Ternary alloy on the fcc lattice: how to share the energy among clusters

The infinite fcc lattice consists of the integer points (x, y, z) with x + y + z even, with metric R² = x² + y² + z². Each site holds an atom X, Y or Z. An X or Y has the energy −μ, and a pair of them has V, labelled by its symmetry class and species. Z has no energy.

class | R² | example | pairs per site
1 | 2 | (0,0,0) to (1,1,0) | 6

Bound the ground-state energy per site, E₀, for (V₁_XX, V₁_YY, V₁_XY, μ_X, μ_Y) = (4, 3, 2, 17, 20), (3, 1, 1, 4, 10) and (5, 3, 3, 31, 27).

With θ and P the fractions of sites and of ordered pairs that hold those species, the energy per site is E = 6V₁_XX P₁_XX + 6V₁_YY P₁_YY + 12V₁_XY P₁_XY − μ_X θ_X − μ_Y θ_Y. If a cluster's energy ε averages to E over its symmetry images, then E₀ ≥ min ε. Equal shares divide each coefficient by the number of such terms in the cluster. Optimized shares, from a linear program, move weight between terms that are congruent under the lattice's symmetries. Consistent marginals also allow differences of congruent products that are not in H, which average to zero too. Every bound is checked exactly on all states. The clusters need not be nested, and a site's letter also stands for its value.

sites | cluster | terms in θ_X, θ_Y, P₁_XX, P₁_YY, P₁_XY | states up to symmetry
4 | a (0,0,0), b (1,1,0), c (1,0,1), d (0,1,1) | 4, 4, 6, 6, 12 | 15
6 | a (1,0,−1), b (1,−1,0), c (0,0,0), d (2,0,0), e (1,1,0), f (1,0,1) | 6, 6, 12, 12, 24 | 56
7 | a (0,1,−1), b (1,2,−1), c (0,0,0), d (1,1,0), e (2,2,0), f (1,0,1), g (2,1,1) | 7, 7, 12, 12, 24 | 276
8 | a (0,0,0), b (2,0,0), c (−1,1,0), d (3,1,0), e (−1,0,1), f (3,0,1), g (0,1,1), k (2,1,1) | 8, 8, 12, 12, 24 | 1053

The 4-site cluster can be checked by hand. The table below lists its states up to symmetry, with their sums of the terms in θ_X, θ_Y, P₁_XX, P₁_YY, P₁_XY, and their energies.
For (4, 3, 2, 17, 20), equal shares for (θ_X, θ_Y, P₁_XX, P₁_YY, P₁_XY) are (−17/4, −5, 4, 3, 2), which gives ε₁ ≥ −29/4.
For (3, 1, 1, 4, 10), equal shares are (−1, −5/2, 3, 1, 1), which gives ε₂ ≥ −9/2.
For (5, 3, 3, 31, 27), equal shares are (−31/4, −27/4, 5, 3, 3), which gives ε₃ ≥ −49/4.

abcd | sums of its terms | 4ε₁ | 2ε₂ | 4ε₃
ZZZZ | 0, 0, 0, 0, 0 | 0 | 0 | 0
ZZZX | 1, 0, 0, 0, 0 | −17 | −2 | −31
ZZZY | 0, 1, 0, 0, 0 | −20 | −5 | −27
ZZXX | 2, 0, 1, 0, 0 | −18 | 2 | −42
ZZXY | 1, 1, 0, 0, 1 | −29 | −5 | −46
ZZYY | 0, 2, 0, 1, 0 | −28 | −8 | −42
ZXXX | 3, 0, 3, 0, 0 | −3 | 12 | −33
ZXXY | 2, 1, 1, 0, 2 | −22 | 1 | −45
ZXYY | 1, 2, 0, 1, 2 | −29 | −6 | −49
ZYYY | 0, 3, 0, 3, 0 | −24 | −9 | −45
XXXX | 4, 0, 6, 0, 0 | 28 | 28 | −4
XXXY | 3, 1, 3, 0, 3 | 1 | 13 | −24
XXYY | 2, 2, 1, 1, 4 | −14 | 2 | −36
XYYY | 1, 3, 0, 3, 3 | −17 | −5 | −40
YYYY | 0, 4, 0, 6, 0 | −8 | −8 | −36

For (4, 3, 2, 17, 20), take species Y at (0,0,0); species X at (1,1,0); otherwise species Z, with periods (2,0,0), (0,2,0), (0,0,2) (4-site cell). Its moments (θ_X, θ_Y, P₁_XX, P₁_YY, P₁_XY) are (1/4, 1/4, 0, 0, 1/12), so E₀ ≤ −29/4. The table gives a lowest state of each cluster under equal shares, and its lower bounds. Gaps, in brackets, are relative to the ordering energy (a uniformly random configuration’s energy minus this one’s), −5 + 29/4 = 9/4. Consistent marginals gain nothing over optimized shares on these clusters. An entry “same” repeats the bound to its left.

sites | lowest state | equal | optimized
4 | ZZXY | −29/4 | same
6 | ZXYYXZ | −25/3 (48%) | same
7 | XYYZXXY | −69/7 (116%) | −25/3 (48%)
8 | ZZZZXXYY | −29/4 | same

So E₀ = −29/4. On 7 sites equal shares pick XYYZXXY, which, averaged over the cluster's symmetries, gives ⟨aʸdˣ⟩ = 0 but ⟨aʸbˣ⟩ = 1/2 (aˣ is 1 if a holds X, and otherwise 0), although these are congruent.

For (3, 1, 1, 4, 10), take species Z at (0,0,0); otherwise species Y, with periods (2,0,0), (0,2,0), (0,0,2) (4-site cell). Its moments are (0, 3/4, 0, 1/2, 0), so E₀ ≤ −9/2. Gaps, in brackets, are relative to the ordering energy, −2/3 + 9/2 = 23/6. Consistent marginals gain nothing over optimized shares on these clusters.

sites | lowest state | equal | optimized
4 | ZYYY | −9/2 | same
6 | ZYYYYZ | −14/3 (4.3%) | same
7 | YYYZYYY | −39/7 (28%) | −14/3 (4.3%)
8 | ZZYYYYYY | −9/2 | same

So E₀ = −9/2. On 7 sites equal shares pick YYYZYYY, which gives ⟨aʸdʸ⟩ = 0 but ⟨aʸbʸ⟩ = 1.

For (5, 3, 3, 31, 27), take species X at (0,0,0); species Z at (0,1,1); otherwise species Y, with periods (2,0,0), (0,2,0), (0,0,2) (4-site cell). Its moments are (1/4, 1/2, 0, 1/6, 1/6), so E₀ ≤ −49/4. Gaps, in brackets, are relative to the ordering energy, −10 + 49/4 = 9/4. Consistent marginals gain nothing over optimized shares on these clusters.

sites | lowest state | equal | optimized
4 | ZXYY | −49/4 | same
6 | ZXYYXZ | −40/3 (48%) | same
7 | XYYZXXY | −111/7 (160%) | −40/3 (48%)
8 | ZZXXYYYY | −49/4 | same

So E₀ = −49/4.

The linear programs for the two largest clusters took 0.1 s on 7 sites and 0.4 s on 8 sites.